Grand potential of free fermions on a three-dimensional net with coordination 3, 5 and 8 at T = 1

The infinite net has sites A, B and C in each cell (r₁,r₂,r₃). The bonds are A–A(0,0,1), A–B, A–B(0,−1,0), A–B(0,0,−1), A–B(0,−1,−1), A–C, A–C(0,−1,−1), B–C(−1,0,0) and their translates, where a bare letter means cell 0. Spinless fermions hop with the one-particle matrix h, whose elements are −1 on every bond, with site energies 0 on A, C and 2 on B measured from the chemical potential. With Boltzmann's constant 1, bound W = 1/3 − T ln 2 − Ω, where Ω is the grand potential per site.

Bounds are rounded outwards (lower ones down, upper ones up), and the gaps between them come from the printed numbers.

Over h's eigenvalues ε, Ω = ⟨ε⟩/2 − T⟨ln 2cosh(ε/2T)⟩. So W is the mean of g(x) = ln cosh((1/2)√x) over the spectrum of x = h². As a sum of T ln(1 + x/ν²) over Matsubara frequencies ν, g has derivatives of alternating sign. The absolute entries of h map the site weights (2, 2, 1) to (14, 13, 6), at most 7 times as much, so x ≤ 49.

Summing the squares in a row of hᵏ gives the diagonal of h²ᵏ.
At A, h²: 8×1² = 8; h⁴: 8² + 6×2² + 22×1² = 110; h⁶: 2×17² + 2×16² + 4×11² + 8×4² + 4×3² + 24×2² + 36×1² = 1870.
At B, h²: 2² + 5×1² = 9; h⁴: 9² + 6×2² + 20×1² = 125; h⁶: 24² + 2×17² + 2×16² + 11² + 2×6² + 4×4² + 4×3² + 21×2² + 38×1² = 2081; h⁸: 125² + 2×54² + 2×48² + 36² + 2×32² + 28² + 2×27² + 2×21² + 8×20² + 2×18² + 4×16² + 4×7² + 6×6² + 8×5² + 16×4² + 20×3² + 39×2² + 44×1² = 38653.
At C, h²: 3×1² = 3; h⁴: 3² + 2×2² + 16×1² = 33; h⁶: 3×11² + 2×4² + 20×2² + 40×1² = 515; h⁸: 36² + 33² + 28² + 2×21² + 6×20² + 2×18² + 2×16² + 2×15² + 2×14² + 4×8² + 2×6² + 6×5² + 12×4² + 16×3² + 33×2² + 52×1² = 9451.

For k = 0, 1, …, the moments mₖ = ⟨xᵏ⟩ begin 1, 20/3, 268/3, 4466/3, 27940, 1697950/3, 36259726/3, 804692734/3. The means of (49 − x)xᵏ begin 127/3, 712/3, 8666/3, 135014/3, 2409230/3, 15646608.

A Gauss, Radau or Lobatto rule replaces the spectrum by a few weighted nodes with the same moments up to order K, fixing none, one or both ends of x's range as nodes. The others are the roots of a polynomial that is orthogonal under the weight which vanishes at those ends. The rule integrates a Hermite interpolant of g, whose remainder has one sign, so rules with a node at 0 give lower bounds and the others upper bounds.
K = 1: Lobatto gives (127/147) g(0) + (20/147) g(49), so W ≥ 0.382.
   Gauss gives g(20/3), so W ≤ 0.671.
K = 2: Radau gives (101/201) g(0) + (100/201) g(67/5), so W ≥ 0.578.
   Radau gives 0.9756 g(712/127) + 0.02444 g(49) ≈ 0.566 + 0.069, so W ≤ 0.635.
K = 3: Lobatto gives 0.4660 g(0) + 0.52946 g(4333/356) + 0.004539 g(49) ≈ 0 + 0.5725 + 0.0127, so W ≥ 0.585.
   Gauss, from the roots of 202x² − 4019x + 8748, gives 0.7199 g(2.488) + 0.28008 g(17.408) ≈ 0.2039 + 0.3944, so W ≤ 0.599.
K = 4: Radau, from the roots of 4374x² − 119878x + 629651, gives 0.3513 g(0) + 0.4922 g(7.083) + 0.1565 g(20.32) ≈ 0 + 0.3470 + 0.2460, so W ≥ 0.5930.
   Radau, from the roots of 296819x² − 5488293x + 10515206, gives 0.68449 g(2.1708) + 0.314534 g(16.3196) + 0.000973947 g(49) ≈ 0.17103 + 0.42279 + 0.00273, so W ≤ 0.5966.
K = 5: Lobatto, from the roots of x² − 25.93104x + 125.9893, gives 0.3349675 g(0) + 0.4836516 g(6.47588) + 0.1811845 g(19.4552) + 0.0001963743 g(49) ≈ 0 + 0.31670 + 0.27618 + 0.00055, so W ≥ 0.59343.
   Gauss, from the roots of 663625x³ − 22590944x² + 183133293x − 190680706, gives 0.53921 g(1.2175) + 0.364782 g(10.6361) + 0.096011 g(22.188) ≈ 0.07821 + 0.35571 + 0.16044, so W ≤ 0.59436.

Gaps are relative to the last row's midpoint, W ≈ 0.594, and some odd K are skipped.
K | W ≥ | W ≤ | gap/W
6 | 0.59397 | 0.59424 | 0.045%
7 | 0.594013 | 0.594089 | 0.013%
8 | 0.594056 | 0.594079 | 0.0039%
10 | 0.5940624 | 0.5940645 | 0.00035%
12 | 0.59406303 | 0.59406323 | 3.4×10⁻⁵%
These rules and 14 exact moments took 0.4 s. The high-temperature series begins 5/6 − 67/144 + 2233/4320 − 23749/32256 ≈ 0.1487, with growing terms from the second on. At K = 8, knowing only x ≤ 98 gives W ≤ 0.594084, and having no ceiling W ≤ 0.594089, which multiply the gap by 1.2 and 1.4.

Now reverse the hopping's sign on the A–B(0,0,−1) bonds.
At A, h²: 8×1² = 8; h⁴: 8² + 2×3² + 2×2² + 20×1² = 110; h⁶: 17² + 16² + 2×15² + 13² + 12² + 2×11² + 8² + 2×4² + 3×3² + 20×2² + 37×1² = 1790.
At B, h²: 2² + 5×1² = 9; h⁴: 9² + 2×3² + 2×2² + 18×1² = 125; h⁶: 28² + 17² + 16² + 13² + 12² + 11² + 8×4² + 3×3² + 12×2² + 39×1² = 2005.
At C, h²: 3×1² = 3; h⁴: 3² + 2×2² + 16×1² = 33; h⁶: 3×11² + 2×4² + 4×3² + 9×2² + 36×1² = 503.
The moments become 1, 20/3, 268/3, 4298/3, 76492/3, 1462990/3, …, first differing at m₃. With the same K for both models, it takes K = 5 to prove that this raises Ω, by W ≤ 0.59148 against the old bound, W ≥ 0.59343.